The 1sσ level of LiHe⁴⁺ at R = 0.4 bohr

An electron in ℝ³ has H = −½Δ − 3/r_A − 2/r_B in atomic units, with A and B fixed 0.4 apart. In ξ = (r_A+r_B)/0.4 and η = (r_B−r_A)/0.4, 1sσ has axial angular momentum m = 0, no node in ξ and no node in η. We enclose the 1sσ eigenvalue E.

Bounds are rounded outwards (lower ones down, upper ones up). Gaps and percentages come from the printed numbers, unless stated otherwise.

At R = 0 the level is the 1s state of charge 5, at −25/2. At large R, 1sσ becomes A's n = 1 parabolic state with n₁ = 0, n₂ = 0, at −9/2.

With E = −(25/2)p², 2r_Ar_B(H−E) splits into
X = −∂(ξ²−1)∂ + p²(ξ²−1) − 2ξ on ξ > 1 and Y = −∂(1−η²)∂ + p²(1−η²) − 0.4η on |η| < 1.
Let α be X's lowest eigenvalue, and β Y's lowest. Both grow with p, and they cancel at the p of 1sσ. So any p and λ with α ≥ λ ≥ −β prove E ≥ −(25/2)p², and the reverse inequalities prove the reverse.

For a lower bound take p = 0.86 and λ = −0.45, and put ν = 2/2p = 50/43 and x = 1.72(ξ−1). Expand in Laguerre functions, f = e^(−x/2) Σ cₖLₖ(x). X is the diagonal 3.44(k+1/2) − ν(ν−1) − 2, plus D†D with D = x d/dx + x/2 − 7/43. D†D is a sum of squares that link neighbouring k. Dropping the squares that reach k ≥ 2 can only lower X + 0.45. It leaves a diagonal tail ≥ 6.86 and this form, exact in the proof and rounded here:
−0.01929c₀² + 3.421c₁² + (0.1628c₀ + c₁)².
Gaussian elimination, here and below on the exact form, gives the pivots 0.00721 (c₀), 0.745 (c₁). Each negative one counts an eigenvalue under λ, and with no negative pivot, α ≥ −0.45.

On series Σ (2l+1)uₗPₗ(η) of Legendre polynomials, Y − 0.45 has the form Σ [(2l+1)(l²+l−0.85)uₗ² + 0.4(l+1)(uₗ−uₗ₊₁)² + 0.7396(l+1)(l+2)(uₗ−uₗ₊₂)²/(2l+3)]. Dropping the squares that reach l ≥ 4 leaves a tail ≥ 19.15 and this symmetric 4×4 band matrix:
l | diagonal | to l+1 | to l+2 | pivot
0 | 0.04307 | −0.4 | −0.4931 | 0.0431
1 | 5.538 | −0.8 | −0.8875 | 1.82
2 | 28.24 | −1.2 | – | 6.72
3 | 80.14 | – | – | 77.5
With no negative pivot, β ≥ 0.45 and E ≥ −(25/2)(0.86)² ≥ −9.25.

For an upper bound keep every square, but set the coefficients with k ≥ 2 or l ≥ 4 to zero, which can only raise α and β. At p = 0.855, λ = −0.45 and ν = 200/171, X + 0.45 gives
−0.03835c₀² + 3.382c₁² + (0.1696c₀ + c₁)² + (−0.8304c₁)²,
which is about −0.0096 at (c₀, c₁) = (1, 0), so α < −0.45. Y − 0.45 gives Σ [(2l+1)(l²+l−0.85)uₗ² + 0.4(l+1)(uₗ−uₗ₊₁)² + 0.731025(l+1)(l+2)(uₗ−uₗ₊₂)²/(2l+3)], which is about −0.37 at (u₀, u₁, u₂, u₃) = (39, 3, 1, 0). So β < 0.45 and E < −9.13.

Keeping N Laguerre and L Legendre terms, and tuning p, gives these bounds on E. The spreads are the distances between the two bounds on α, and on β, at the true p.
N | L | α spread | β spread | lower | upper | gap/(−E) | time
0 | 0 | – | – | −16.4 | none | – | 6 ms
2 | 2 | 0.0008 | 0.5 | −12.8 | −9.1 | 40% | 9 ms
2 | 4 | 0.0008 | 0.0005 | −9.2241 | −9.2179 | 0.067% | 9 ms
3 | 6 | 7×10⁻⁵ | 4×10⁻⁸ | −9.21930 | −9.21896 | 0.0037% | 9 ms
4 | 6 | 9×10⁻⁶ | 4×10⁻⁸ | −9.219097 | −9.219054 | 0.00047% | 8 ms
5 | 6 | 1×10⁻⁶ | 4×10⁻⁸ | −9.2190733 | −9.2190661 | 7.8×10⁻⁵% | 7 ms
6 | 6 | 3×10⁻⁷ | 4×10⁻⁸ | −9.2190697 | −9.2190680 | 1.8×10⁻⁵% | 7 ms
8 | 8 | 2×10⁻⁸ | <10⁻¹¹ | −9.219068639 | −9.219068560 | 8.6×10⁻⁷% | 7 ms
The first row, with no squares, solves 2p + 1/p − 1/p² = 2.4. With long cuts but one whole group of squares omitted, the bound is −12.8 without p²(1−η²) (39% too low), −11.1 without 0.4(1−η) (20% too low) and −9.314 without D†D (1.0% too low).

Uncertified, the eigenfunctions of X and Y for 1sσ have ⟨ξ⟩ = 1.622, ⟨ξ²⟩ = 3.011, ⟨η⟩ = 0.153 and ⟨η²⟩ = 0.363. So ⟨1/r_A⟩ = 5(1.622 + 0.153)/(3.011 − 0.363) = 3.35, ⟨1/r_B⟩ = 5(1.622 − 0.153)/(3.011 − 0.363) = 2.77. Their unrounded values give ⟨−½Δ⟩ = 6.39 and, by the virial theorem, dE/dR = 7.1.

Changing the number of η nodes from 0, cuts that reach a gap of 0.01% before rounding give:
level | ξ, η nodes | p | N | L | E
1sσ | 0, 0 | 0.86 | 3 | 5 | [−9.2194, −9.2189]
2pσ | 0, 1 | 0.53 | 3 | 5 | [−3.5048, −3.5045]
3dσ | 0, 2 | 0.34 | 3 | 5 | [−1.4067, −1.4066]
4fσ | 0, 3 | 0.25 | 4 | 6 | [−0.78366, −0.78365]
5gσ | 0, 4 | 0.20 | 5 | 7 | [−0.50056, −0.50055]